Counting the levels of CH⁶⁺ under −0.72 at R = 10

An electron in ℝ³ has H = −½Δ − 6/r_A − 1/r_B in atomic units, with A and B fixed 10 apart. How many states, not counting spin, lie below E = −0.72?

Intervals for energies are rounded outwards (lower ends down, upper ends up). The percentage comes from the printed numbers.

The united atom, of charge 7, has n < 35/6 there, or 1 + 4 + 9 + 16 + 25 = 55 states. The classical phase space holds 54.0. None of this is a proof.

With ξ = (r_A+r_B)/10, η = (r_B−r_A)/10 and axial angular momentum ±m, 2r_Ar_B(H + 0.72) splits into
X = −∂(ξ²−1)∂ + m²/(ξ²−1) + 36(ξ²−1) − 70ξ and Y = −∂(1−η²)∂ + m²/(1−η²) + 36(1−η²) − 50η.
Its positive prefactor keeps the number of negative directions, so each pair of eigenvalues with αᵢ + βⱼ < 0 is one level under −0.72, whose united-atom name has l = j+m and n = i+l+1. On Laguerre and Legendre series X and Y are diagonal plus squares. Dropping all squares gives αᵢ ≥ 12(2i+m+1) − m²/4 − 3535/36 and βⱼ ≥ l(l+1) − 50. Keeping the squares among the first N and L coefficients raises these floors, and setting the other coefficients to zero gives ceilings. That brackets the number of levels at each m:
N | L | m=0 | m=1 | m=2 | m=3 | m=4 | m≥5 | states | time
0 | 0 | 0–50 | 0–38 | 0–28 | 0–20 | 0–14 | 0–13 | 0–276 | 1 ms
2 | 3 | 5–42 | 3–31 | 3–20 | 1–13 | 1–7 | 0–2 | 21–188 | 20 ms
3 | 5 | 10–35 | 6–22 | 5–12 | 3–5 | 1 | 0 | 40–115 | 20 ms
4 | 7 | 13–27 | 10–13 | 6–7 | 3 | 1 | 0 | 53–75 | 20 ms
5 | 9 | 16–20 | 10–11 | 6 | 3 | 1 | 0 | 56–62 | 30 ms
6 | 12 | 16 | 10 | 6 | 3 | 1 | 0 | 56 | 30 ms

Here are the eigenvalues, each certified to a unit in its last place, and the last β with which each α has a negative sum. All of them grow with m, so the first empty m ends the list.
m = 0: α = −64.3, −47.9, −26.3, −0.8, 27.8, 59.3, …; β = −35.2, −6.9, 18.0, 38.7, 52.4, 57.0, 67.0, …. −64.3 pairs up to 57.0 (1sσ to 6hσ); −47.9 pairs up to 38.7 (2sσ to 5fσ); −26.3 pairs up to 18.0 (3sσ to 5dσ); −0.8 pairs up to −6.9 (4sσ, 5pσ); 27.8 pairs up to −35.2 (5sσ).
m = 1: α = −57.6, −38.2, −14.5, 12.6, 42.8, …; β = −20.2, 6.5, 29.5, 47.7, 58.4, …. −57.6 pairs up to 47.7 (2pπ to 5gπ); −38.2 pairs up to 29.5 (3pπ to 5fπ); −14.5 pairs up to 6.5 (4pπ, 5dπ); 12.6 pairs up to −20.2 (5pπ).
m = 2: α = −50.5, −28.5, −2.8, 26.0, …; β = −4.9, 20.1, 41.2, 57.0, …. −50.5 pairs up to 41.2 (3dδ to 5gδ); −28.5 pairs up to 20.1 (4dδ, 5fδ); −2.8 pairs up to −4.9 (5dδ).
m = 3: α = −42.9, −18.7, 8.8, …; β = 10.6, 34.1, 53.4, …. −42.9 pairs up to 34.1 (4fφ, 5gφ); −18.7 pairs up to 10.6 (5fφ).
m = 4: α = −35.0, −8.8, …; β = 26.5, 48.5, …. −35.0 pairs up to 26.5 (5gγ).
m = 5: α = −26.8, …; β = 42.8, …. No sum is negative.
That makes exactly 16 + 2×(10 + 6 + 3 + 1) = 56 states.

Compared with the united atom, 6hσ has sunk below −0.72. As 56 > 55, merging the nuclei, which does bound the ground state from below, fails for excited ones. The last level in is 5sσ, in [−0.788, −0.787], and the first out is 6hπ, in [−0.708, −0.707]. Phase space was 3.6% too low.

At R = 5, X's last terms become 9(ξ²−1) − 35ξ, and Y's 9(1−η²) − 25η.
m = 0: α = −38.5, −30.9, −20.5, −6.7, 9.8, 28.7, …; β = −16.4, −0.3, 12.9, 22.3, 28.5, 37.1, 48.3, …. −38.5 pairs up to 37.1 (1sσ to 6hσ); −30.9 pairs up to 28.5 (2sσ to 6gσ); −20.5 pairs up to 12.9 (3sσ to 5dσ); −6.7 pairs up to −0.3 (4sσ, 5pσ); 9.8 pairs up to −16.4 (5sσ).
m = 1: α = −37.4, −27.2, −14.5, 0.8, 18.5, …; β = −7.6, 7.2, 19.0, 27.9, 37.0, 48.3, …. −37.4 pairs up to 37.0 (2pπ to 6hπ); −27.2 pairs up to 19.0 (3pπ to 5fπ); −14.5 pairs up to 7.2 (4pπ, 5dπ); 0.8 pairs up to −7.6 (5pπ).
m = 2: α = −35.6, −23.2, −8.8, 8.0, …; β = 1.7, 15.4, 26.5, 36.7, …. −35.6 pairs up to 26.5 (3dδ to 5gδ); −23.2 pairs up to 15.4 (4dδ, 5fδ); −8.8 pairs up to 1.7 (5dδ).
m = 3: α = −33.3, −19.2, −3.1, …; β = 11.5, 24.5, 36.1, …. −33.3 pairs up to 24.5 (4fφ, 5gφ); −19.2 pairs up to 11.5 (5fφ).
m = 4: α = −30.6, −14.9, …; β = 22.1, 35.2, …. −30.6 pairs up to 22.1 (5gγ).
m = 5: α = −27.7, …; β = 33.9, …. No sum is negative.
That makes exactly 17 + 2×(11 + 6 + 3 + 1) = 59 states. From R = 10, the list gains 6hπ and 6gσ.

At R = 20, X's last terms become 144(ξ²−1) − 140ξ, and Y's 144(1−η²) − 100η.
m = 0: α = −121.4, −81.2, −36.3, 12.6, 65.2, 121.1, …; β = −73.0, −20.7, 27.9, 72.4, 112.0, 118.0, 145.0, …. −121.4 pairs up to 118.0 (1sσ to 6hσ); −81.2 pairs up to 72.4 (2sσ to 5fσ); −36.3 pairs up to 27.9 (3sσ to 5dσ); 12.6 pairs up to −20.7 (4sσ, 5pσ); 65.2 pairs up to −73.0 (5sσ).
m = 1: α = −102.5, −59.9, −12.8, 38.0, 92.3, …; β = −45.9, 4.6, 51.3, 93.5, 130.2, …. −102.5 pairs up to 93.5 (2pπ to 5gπ); −59.9 pairs up to 51.3 (3pπ to 5fπ); −12.8 pairs up to 4.6 (4pπ, 5dπ); 38.0 pairs up to −45.9 (5pπ).
m = 2: α = −83.4, −38.4, 10.6, 63.3, …; β = −18.7, 30.0, 74.6, 114.3, …. −83.4 pairs up to 74.6 (3dδ to 5gδ); −38.4 pairs up to 30.0 (4dδ, 5fδ); 10.6 pairs up to −18.7 (5dδ).
m = 3: α = −64.1, −16.9, 34.1, …; β = 8.6, 55.5, 97.9, …. −64.1 pairs up to 55.5 (4fφ, 5gφ); −16.9 pairs up to 8.6 (5fφ).
m = 4: α = −44.6, 4.7, …; β = 36.1, 81.1, …. −44.6 pairs up to 36.1 (5gγ).
m = 5: α = −24.9, …; β = 63.8, …. No sum is negative.
That makes exactly 16 + 2×(10 + 6 + 3 + 1) = 56 states.